Squares of differential operators for a quartic dispersion

(a) On the line, with p = −i d/dx, let H = p⁴ + 4px²p + 6x⁴ + 3x². Enclose E₀, the infimum of ⟨H⟩.
(b) As in (a), with H = p⁴ + 4px²p + 6x⁴ + 6x².

Bounds are rounded outwards (lower ones down, upper ones up). Gaps and percentages come from the rounded numbers as printed.

(a) H is real, so take ψ real. Products are reduced by parts: ∫fψψ′ = −½∫f′ψ², ∫fψ′ψ″ = −½∫f′ψ′² and ∫fψψ″ = ∫(½f″ψ² − fψ′²).

The squares
  ‖ψ″ − 2x²ψ + (3/2)ψ‖² = ⟨p⁴ + 4px²p − 3p² + 4x⁴ − 6x² − 7/4⟩
  2‖x²ψ − (1/8)ψ‖² = ⟨2x⁴ − (1/2)x² + 1/32⟩
  3‖ψ′ + (7/4)xψ‖² = ⟨3p² + (147/16)x² − 21/4⟩
  (5/16)‖xψ‖² = ⟨(5/16)x²⟩
add up to ⟨H − 223/32⟩, so E₀ ≥ 223/32 > 6.968.

Mixing xψ′ into the squares does better:
  ‖ψ″ + (61/25)x²ψ + (74/25)xψ′ + (8/5)ψ‖² = ⟨p⁴ + (2426/625)px²p − (154/25)p² + (3721/625)x⁴ − (8662/625)x² + 338/125⟩
  (29/625)‖x²ψ + (36/29)xψ′ − (15/29)ψ‖² = ⟨(1296/18125)px²p + (29/625)x⁴ − (138/625)x² + 153/3625⟩
  (34/725)‖xψ′ + (5/17)ψ‖² = ⟨(34/725)px²p − 24/2465⟩
  (154/25)‖ψ′ + (128/77)xψ‖² = ⟨(154/25)p² + (32768/1925)x² − 256/25⟩
  (111/1925)‖xψ‖² = ⟨(111/1925)x²⟩
These add up to ⟨H − 3189/425⟩, so E₀ ≥ 3189/425 > 7.503.

The state e^(−5x²/6) has ⟨p⁴⟩ = 25/12, ⟨px²p⟩ = 3/4, ⟨x⁴⟩ = 27/100 and ⟨x²⟩ = 3/10, so E₀ ≤ 25/12 + 3 + 81/50 + 9/10 = 2281/300 < 7.604.

So 7.503 ≤ E₀ ≤ 7.604, a gap of 1.8% of the height above the least value of H's Weyl symbol (5.60). Numerically (uncertified) E₀ ≈ 7.5966. On the same scale the lower bounds 6.968 and 7.503 miss it by 11% and 1.7%, and the upper by 0.13%.

(b) The squares
  ‖ψ″ − 2x²ψ + (3/2)ψ‖² = ⟨p⁴ + 4px²p − 3p² + 4x⁴ − 6x² − 7/4⟩
  2‖x²ψ − (3/8)ψ‖² = ⟨2x⁴ − (3/2)x² + 9/32⟩
  3‖ψ′ + (25/12)xψ‖² = ⟨3p² + (625/48)x² − 25/4⟩
  (23/48)‖xψ‖² = ⟨(23/48)x²⟩
add up to ⟨H − 247/32⟩, so E₀ ≥ 247/32 > 7.718.

Mixing xψ′ into the squares does better:
  ‖ψ″ + (29/12)x²ψ + (35/12)xψ′ + (7/4)ψ‖² = ⟨p⁴ + (529/144)px²p − (77/12)p² + (841/144)x⁴ − (203/16)x² + 67/24⟩
  (23/144)‖x²ψ + (29/23)xψ′ − (21/23)ψ‖² = ⟨(841/3312)px²p + (23/144)x⁴ − (43/48)x² + 175/552⟩
  (5/69)‖xψ′ + (11/10)ψ‖² = ⟨(5/69)px²p + 11/1380⟩
  (77/12)‖ψ′ + (134/77)xψ‖² = ⟨(77/12)p² + (4489/231)x² − 67/6⟩
  (139/924)‖xψ‖² = ⟨(139/924)x²⟩
These add up to ⟨H − 161/20⟩, so E₀ ≥ 161/20 = 8.05.

The state e^(−5x²/6) has ⟨p⁴⟩ = 25/12, ⟨px²p⟩ = 3/4, ⟨x⁴⟩ = 27/100 and ⟨x²⟩ = 3/10, so E₀ ≤ 25/12 + 3 + 81/50 + 9/5 = 2551/300 < 8.504.

So 8.050 ≤ E₀ ≤ 8.504, a gap of 7.0% of the height above the least value of H's Weyl symbol (6.47). Numerically (uncertified) E₀ ≈ 8.4726. On the same scale the lower bounds 7.718 and 8.050 miss it by 12% and 6.5%, and the upper by 0.49%.